Three particles of charge −1 and one of charge 2 in a parabolic dot, at coupling 0.03

In the 3D continuum and in oscillator units, H = Σ (pᵢ² + rᵢ²)/2 + 0.03Σ qᵢqⱼ/rᵢⱼ, with each pair counted once, q = −1 for three particles and q = 2 for one, and no exchange symmetry imposed. Bound the lowest energy E.

Final and intermediate bounds are rounded outwards (lower ones down, upper ones up). Gaps come from the printed numbers.

1. Hall and Post's identity. Σ pᵢ² = ((Σ pᵢ)² + Σ (pᵢ − pⱼ)²)/4, and the same holds for positions. A pair has r = rᵢⱼ, −i∇ = (pᵢ − pⱼ)/2 and g = 2qᵢqⱼ times the coupling. H is the centre of mass, at 3/2, plus 1/2 of a sum over pairs of h = −∇² + r²/4 + g/r, with g = 0.06 for three −− pairs and −0.12 for three +− pairs. Replacing each h by its lowest level bounds E from below. That is an s level, so only s levels count here. At g = 0 the first two are 3/2 and 7/2. In the first, ⟨1/r⟩ = √(2/π), which is between 0.79788 and 0.79789, ⟨r⟩ is twice that, and 1/r has the variance 1 − 2/π < 0.3634.

2. Shared kinetic energy and Bazley. An attraction can take a share t of the kinetic energy, which makes a hydrogen atom at −g²/(4t) and leaves an oscillator scaled by √(1 − t). By Cauchy–Schwarz, a repulsion lifts the lowest level by at least g/⟨r⟩, up to the next s level (Bazley).
g = 0.06: h ≥ 1.5 + min(0.06/(2·0.79789), 2) ≥ 1.537599
g = −0.12: h ≥ 1.5·√0.93 − 0.12²/(4·0.07) ≥ 1.395119
So E ≥ 3/2 + (3/2)·1.537599 + (3/2)·1.395119 ≥ 5.89907.

3. Temple's inequality. In the ground state at g = 0, h has the mean 3/2 + g√(2/π) and the variance g²(1 − 2/π). If the mean is below the second s level, the lowest is at least mean − variance/(second − mean). A repulsion only raises levels, and for an attraction, Weyl's inequality bounds the second s level by the oscillator's second plus the atom's first.
g = 0.06: the second s level is at least 3.5, and the mean is between 1.547873 and 1.547874, so h ≥ 1.547873 − 0.3634·0.06²/(3.5 − 1.547874) ≥ 1.547202.
g = −0.12: the second s level is at least 3.5·√0.955 − 0.12²/(4·0.045) ≥ 3.340, and the mean is between 1.404253 and 1.404254, so h ≥ 1.404253 − 0.3634·0.12²/(3.340 − 1.404254) ≥ 1.401549.
So E ≥ 3/2 + (3/2)·1.547202 + (3/2)·1.401549 ≥ 5.92312.

4. A squeezed Gaussian. Any state's mean energy bounds E from above. Take the ground state without charges, and multiply the variance of each relative (Jacobi) mode by some u, which makes its energy 0.75(u + 1/u). A pair whose variance is multiplied by s has ⟨1/r⟩ = √(2/π)/√s. A like pair has its group's factor. The variance of a +− pair comes from each particle's offset from its group's centre, with the share (n − 1)/(2n) for a group of n, and the rest from the centres' separation. Take u = 1.004 for the two modes within the negative charges and 0.97 for the motion of one sign against the other. A +− pair's variance is then multiplied by (1/3)·1.004 + (2/3)·0.97 = 368/375.
The relative oscillators give 0.75·(2·(1.004 + 1/1.004) + 0.97 + 1/0.97) ≤ 4.500720, and the charges 0.03·√(2/π)·(3/√1.004 − 6/√(368/375)) ≤ −0.073312. So E ≤ 3/2 + 4.500720 − 0.073312 ≤ 5.92741.

Result: 5.92312 ≤ E ≤ 5.92741. Relative to the attraction in the free ground state, 3·0.06·√(2/π) ≈ 0.144, the gaps are 19.7% (shared kinetic energy and Bazley) and 3.0% (Temple). So the charges lower the energy from 6.

Second case. H = Σ (pᵢ² + rᵢ²)/2 + 0.06Σ qᵢqⱼ/rᵢⱼ, with each pair counted once, q = −1 for three particles and q = 2 for one, and no exchange symmetry imposed.

1. Hall and Post's identity. H is the centre of mass, at 3/2, plus 1/2 of a sum over pairs of h = −∇² + r²/4 + g/r, with g = 0.12 for three −− pairs and −0.24 for three +− pairs.

2. Shared kinetic energy and Bazley.
g = 0.12: h ≥ 1.5 + min(0.12/(2·0.79789), 2) ≥ 1.575198
g = −0.24: h ≥ 1.5·√0.87 − 0.24²/(4·0.13) ≥ 1.288337
So E ≥ 3/2 + (3/2)·1.575198 + (3/2)·1.288337 ≥ 5.79530.

3. Temple's inequality.
g = 0.12: the second s level is at least 3.5, and the mean is between 1.595746 and 1.595747, so h ≥ 1.595746 − 0.3634·0.12²/(3.5 − 1.595747) ≥ 1.592997.
g = −0.24: the second s level is at least 3.5·√0.91 − 0.24²/(4·0.09) ≥ 3.178, and the mean is between 1.308507 and 1.308508, so h ≥ 1.308507 − 0.3634·0.24²/(3.178 − 1.308508) ≥ 1.297310.
So E ≥ 3/2 + (3/2)·1.592997 + (3/2)·1.297310 ≥ 5.83546.

4. A squeezed Gaussian. Take u = 1.007 for the two modes within the negative charges and 0.94 for the motion of one sign against the other. A +− pair's variance is then multiplied by (1/3)·1.007 + (2/3)·0.94 = 2887/3000.
The relative oscillators give 0.75·(2·(1.007 + 1/1.007) + 0.94 + 1/0.94) ≤ 4.502946, and the charges 0.06·√(2/π)·(3/√1.007 − 6/√(2887/3000)) ≤ −0.149686. So E ≤ 3/2 + 4.502946 − 0.149686 = 5.85326.

Result: 5.83546 ≤ E ≤ 5.85326. Relative to the attraction in the free ground state, 3·0.12·√(2/π) ≈ 0.287, the gaps are 20.2% (shared kinetic energy and Bazley) and 6.2% (Temple). So the charges lower the energy from 6.

Third case. H = Σ (pᵢ² + rᵢ²)/2 + 0.1Σ qᵢqⱼ/rᵢⱼ, with each pair counted once, q = −1 for three particles and q = 2 for one, and no exchange symmetry imposed.

1. Hall and Post's identity. H is the centre of mass, at 3/2, plus 1/2 of a sum over pairs of h = −∇² + r²/4 + g/r, with g = 0.2 for three −− pairs and −0.4 for three +− pairs.

2. Shared kinetic energy and Bazley.
g = 0.2: h ≥ 1.5 + min(0.2/(2·0.79789), 2) ≥ 1.62533
g = −0.4: h ≥ 1.5·√0.78 − 0.4²/(4·0.22) ≥ 1.14294
So E ≥ 3/2 + (3/2)·1.62533 + (3/2)·1.14294 ≥ 5.6524.

3. Temple's inequality.
g = 0.2: the second s level is at least 3.5, and the mean is between 1.65957 and 1.65958, so h ≥ 1.65957 − 0.3634·0.2²/(3.5 − 1.65958) ≥ 1.65167.
g = −0.4: the second s level is at least 3.5·√0.85 − 0.4²/(4·0.15) ≥ 2.960, and the mean is between 1.18084 and 1.18085, so h ≥ 1.18084 − 0.3634·0.4²/(2.960 − 1.18085) ≥ 1.14815.
So E ≥ 3/2 + (3/2)·1.65167 + (3/2)·1.14815 ≥ 5.6997.

4. A squeezed Gaussian. Take u = 1.01 for the two modes within the negative charges and 0.9 for the motion of one sign against the other. A +− pair's variance is then multiplied by (1/3)·1.01 + (2/3)·0.9 = 281/300.
The relative oscillators give 0.75·(2·(1.01 + 1/1.01) + 0.9 + 1/0.9) ≤ 4.50849, and the charges 0.1·√(2/π)·(3/√1.01 − 6/√(281/300)) ≤ −0.25647. So E ≤ 3/2 + 4.50849 − 0.25647 ≤ 5.7521.

Result: 5.6997 ≤ E ≤ 5.7521. Relative to the attraction in the free ground state, 3·0.2·√(2/π) ≈ 0.479, the gaps are 20.8% (shared kinetic energy and Bazley) and 10.9% (Temple). So the charges lower the energy from 6.